Building Bazley's bound for ¹Σg⁺, ³Σg⁺ and ³Σu⁺ in BH₂⁵⁺ (line, R = 2 bohr)

Two electrons move in the continuum around fixed nuclei: H(1), B and H(2) lie on a line in that order, with spacing R, where R = 2. In atomic units Ĥ = h₁ + h₂ + 1/r₁₂, with h = −∇²/2 − 1/r_H(1) − 5/r_B − 1/r_H(2). Energies omit the nuclear repulsion, 2·5/2 + 1/4 = 5.25. The point group is D∞h, of whose rotations about the z axis only multiples of 45° are used to sort the states. In each of the sectors ¹Σg⁺ (totally symmetric), ³Σg⁺ and ³Σu⁺ (transforming like z), the levels are E₀ ≤ E₁ ≤ …, with each multiplet counted once. Which configurations carry the lower bound on E₀?

Bounds are rounded outwards (lower ones down, upper ones up). Gaps and percentages come from the printed numbers.

The states of h below −1.22 are counted by the eigenvalues above 1 of its Birman–Schwinger kernel. Expanding that in 1950 Sturmians, with a bound on the rest, shows that eigenvalue number 31 is at most 0.959, so there are only 30: 6×σg + 4×σu + 4×πu + 2×πg + 2×δg + δu + φu. Gaussian orbitals |i⟩ approximate those, and 4×σg + 3×σu + 2×πu + πg + δg more, marked °, allow for correlation. Bounds on their residuals prove h ≥ Σ eᵢ|i⟩⟨i| − 1.22(1 − P), where P projects on all 45. These are the main ones used below, with their radius about the centre of charge, their mean inverse distance from each kind of centre (which shows where they sit) and their e:

orbital | √⟨r²⟩ | ⟨1/r_H(1)⟩ | ⟨1/r_B⟩ | e
1σg | 0.346 | 0.50 | 5.00 | −13.505
1σu | 1.16 | 0.59 | 1.20 | −4.261
2σg | 1.31 | 0.54 | 1.23 | −4.153
3σg | 2.0 | 0.79 | 0.66 | −2.768
2σu | 2.2 | 0.77 | 0.69 | −2.618
4σg | 2.5 | 0.39 | 0.61 | −2.124
3σu | 2.7 | 0.49 | 0.43 | −1.689
5σg | 3.4 | 0.40 | 0.42 | −1.482
4σu | 3.8 | 0.37 | 0.41 | −1.425
6σg | 4.2 | 0.31 | 0.38 | −1.309
7σg° | 1.9 | 1.46 | 0.76 | −0.678
5σu° | 2.2 | 0.93 | 0.80 | −0.545
6σu° | 2.7 | 1.05 | 0.65 | −0.519
8σg° | 2.4 | 0.67 | 1.02 | −0.338
7σu° | 0.71 | 0.53 | 3.57 | 6.118
10σg° | 0.58 | 0.50 | 8.45 | 10.122

Without repulsion a configuration has its bare energy, the sum of its e. A state with an electron outside P is only known to lie above −13.505 − 1.22 = −14.725, a ceiling on every bound from these orbitals. Bazley's projection restores part of the repulsion: by Cauchy–Schwarz, 1/r₁₂ is at least the operator that is (Q r₁₂ Q)⁻¹ on a set Q of configurations and 0 elsewhere, so that replacement lowers every level. A bound is set either by an eigenvalue of the matrix inside Q or by something left outside. Q starts from the lowest configuration. Each later step adds the lowest one outside if that holds the bound down, and otherwise the one that gains most at that step. The first few give a certificate: with their bare energies D on a diagonal and a rounded matrix M ≥ Q r₁₂ Q, completing squares in D + M⁻¹ − x leaves as many negative ones as there are eigenvalues below x. That is done with the exact M⁻¹ and shown rounded, without terms under 0.0005, and rounding M and x can leave it a little below the table's row for the same configurations. The conclusions use each table's last row, and not these short certificates.

¹Σg⁺ has 10·11/2 (σg⊗σg) + 7·8/2 (σu⊗σu) + 6·7/2 (πu⊗πu) + 3·4/2 (πg⊗πg) + 3·4/2 (δg⊗δg) + 1·2/2 (δu⊗δu) + 1·2/2 (φu⊗φu) = 118 configurations. From above, 64 correlated Gaussians give −24.0310, which leaves 2.9790 to recover from bare (1σg)².

added to Q | its bare energy | bound set by | E₀ ≥ | recovered
(1σg)² | −13.505 − 13.505 = −27.010 | Q's matrix | −24.724 | 76.7%
1σg 2σg | −13.505 − 4.153 = −17.658 | Q's matrix | −24.664 | 78.8%
1σg 10σg° | −13.505 + 10.122 = −3.383 | Q's matrix | −24.590 | 81.2%
1σg 8σg° | −13.505 − 0.338 = −13.843 | Q's matrix | −24.561 | 82.2%
1σg 4σg | −13.505 − 2.124 = −15.629 | Q's matrix | −24.531 | 83.2%
1σg 6σg | −13.505 − 1.309 = −14.814 | Q's matrix | −24.502 | 84.2%
1σg 3σg | −13.505 − 2.768 = −16.273 | Q's matrix | −24.477 | 85.0%
all 118 |  | Q's matrix | −24.228 | 93.4%

For the first three, with x = −24.602:

rows of M | rows of M⁻¹, to four decimals | diagonal of D + M⁻¹ − x
0.439  −0.125  −0.076 | 2.4259  0.2680  0.4138 | 0.0179
−0.125  1.252  −0.078 | 0.2680  0.8362  0.1726 | 7.7802
−0.076  −0.078  0.496 | 0.4138  0.1726  2.1067 | 23.3257

The quadratic form is about 23.326(v₃ + 0.018v₁ + 0.007v₂)² + 7.779(v₂ + 0.034v₁)² + 0.0015v₁². Outside Q nothing is below 1σg 3σg at −16.273, so E₀ ≥ −24.602, against the table's −24.590.

³Σg⁺ has 10·9/2 (σg⊗σg) + 7·6/2 (σu⊗σu) + 6·5/2 (πu⊗πu) + 3·2/2 (πg⊗πg) + 3·2/2 (δg⊗δg) = 87 configurations. From above, 128 correlated Gaussians give −16.7744, which leaves 0.8836 to recover from bare 1σg 2σg.

added to Q | its bare energy | bound set by | E₀ ≥ | recovered
1σg 2σg | −13.505 − 4.153 = −17.658 | Q's matrix | −16.870 | 89.2%
1σg 4σg | −13.505 − 2.124 = −15.629 | Q's matrix | −16.849 | 91.6%
1σg 3σg | −13.505 − 2.768 = −16.273 | Q's matrix | −16.841 | 92.5%
1σg 8σg° | −13.505 − 0.338 = −13.843 | Q's matrix | −16.832 | 93.5%
1σg 6σg | −13.505 − 1.309 = −14.814 | Q's matrix | −16.821 | 94.7%
1σg 10σg° | −13.505 + 10.122 = −3.383 | Q's matrix | −16.813 | 95.6%
1σg 7σg° | −13.505 − 0.678 = −14.183 | Q's matrix | −16.808 | 96.2%
all 87 |  | Q's matrix | −16.784 | 98.9%

For the first three, with x = −16.842:

rows of M | rows of M⁻¹, to four decimals | diagonal of D + M⁻¹ − x
1.269  −0.323  −0.225 | 0.8314  0.1082  0.0894 | 0.0154
−0.323  2.371  0.134 | 0.1082  0.4375  −0.0178 | 1.6505
−0.225  0.134  1.931 | 0.0894  −0.0178  0.5295 | 1.0985

The quadratic form is about 1.651(v₂ + 0.066v₁ − 0.011v₃)² + 1.098(v₃ + 0.082v₁)² + 0.0009v₁². Outside Q nothing is below 1σg 5σg at −14.987, so E₀ ≥ −16.842, against the table's −16.841.

³Σu⁺ has 10·7 (σg⊗σu) + 6·3 (πu⊗πg) + 3·1 (δg⊗δu) = 91 configurations. From above, 128 correlated Gaussians give −16.7593, which leaves 1.0067 to recover from bare 1σg 1σu.

added to Q | its bare energy | bound set by | E₀ ≥ | recovered
1σg 1σu | −13.505 − 4.261 = −17.766 | Q's matrix | −16.879 | 88.1%
1σg 2σu | −13.505 − 2.618 = −16.123 | Q's matrix | −16.842 | 91.8%
1σg 4σu | −13.505 − 1.425 = −14.930 | Q's matrix | −16.836 | 92.4%
1σg 5σu° | −13.505 − 0.545 = −14.050 | Q's matrix | −16.828 | 93.2%
1σg 6σu° | −13.505 − 0.519 = −14.024 | Q's matrix | −16.820 | 94.0%
1σg 7σu° | −13.505 + 6.118 = −7.387 | Q's matrix | −16.814 | 94.6%
1σu 2σg | −4.261 − 4.153 = −8.414 | Q's matrix | −16.809 | 95.1%
all 91 |  | Q's matrix | −16.771 | 98.8%

For the first three, with x = −16.837:

rows of M | rows of M⁻¹, to four decimals | diagonal of D + M⁻¹ − x
1.127  −0.392  −0.109 | 0.9622  0.1986  0.0599 | 0.0332
−0.392  2.065  −0.549 | 0.1986  0.5459  0.0900 | 1.2599
−0.109  −0.549  3.570 | 0.0599  0.0900  0.2958 | 2.2028

The quadratic form is about 2.203(v₃ + 0.027v₁ + 0.041v₂)² + 1.256(v₂ + 0.156v₁)² + 0.0009v₁². Outside Q nothing is below 1σg 3σu at −15.194, so E₀ ≥ −16.837, against the table's −16.836.

Taking out of the full Q every configuration with an orbital of one symmetry lowers the bounds by:

orbitals | ¹Σg⁺ | ³Σg⁺ | ³Σu⁺
σg | 2.782 (to bare (1σg)²) | 0.874 (to bare 1σg 2σg) | 0.995 (to bare 1σg 1σu)
σu | 0.048 | 0.008 | 0.995 (to bare 1σg 1σu)
πu | 0.094 | 0.011 | 0.010
πg | 0.002 | under 0.001 | 0.010
δg | 0.002 | under 0.001 | under 0.001
δu | under 0.001 | unused | under 0.001
φu | under 0.001 | unused | unused

The full bounds took 23 s. In the vector that attains each (uncertified), the slack comes from the projected repulsion and from replacing h by e. Those two parts reach from the unrounded bound up to that vector's own true energy, and so need not add up to the gap to the Gaussians' upper bound. That gap is also given relative to the ionization energy (the ion's ground energy, from a separate trial function, less this level's upper bound: −13.500 + 24.031 = 10.531 for ¹Σg⁺, −13.500 + 16.774 = 3.274 for ³Σg⁺, −13.500 + 16.759 = 3.259 for ³Σu⁺).

sector | leading weights | true − projected repulsion | ⟨h₁ + h₂⟩ − bare | gap
¹Σg⁺ | (1σg)² 0.992, 1σg 2σg 0.0040 | 2.8789 − 2.6831 = 0.1958 | 0.0147 | 0.1970 (1.9%)
³Σg⁺ | 1σg 2σg 0.974, 1σg 3σg 0.012, 1σg 4σg 0.0097 | 0.8280 − 0.8247 = 0.0033 | 0.0095 | 0.0096 (0.29%)
³Σu⁺ | 1σg 1σu 0.955, 1σg 2σu 0.040, 1σg 4σu 0.0015 | 0.9172 − 0.9116 = 0.0056 | 0.0074 | 0.0117 (0.36%)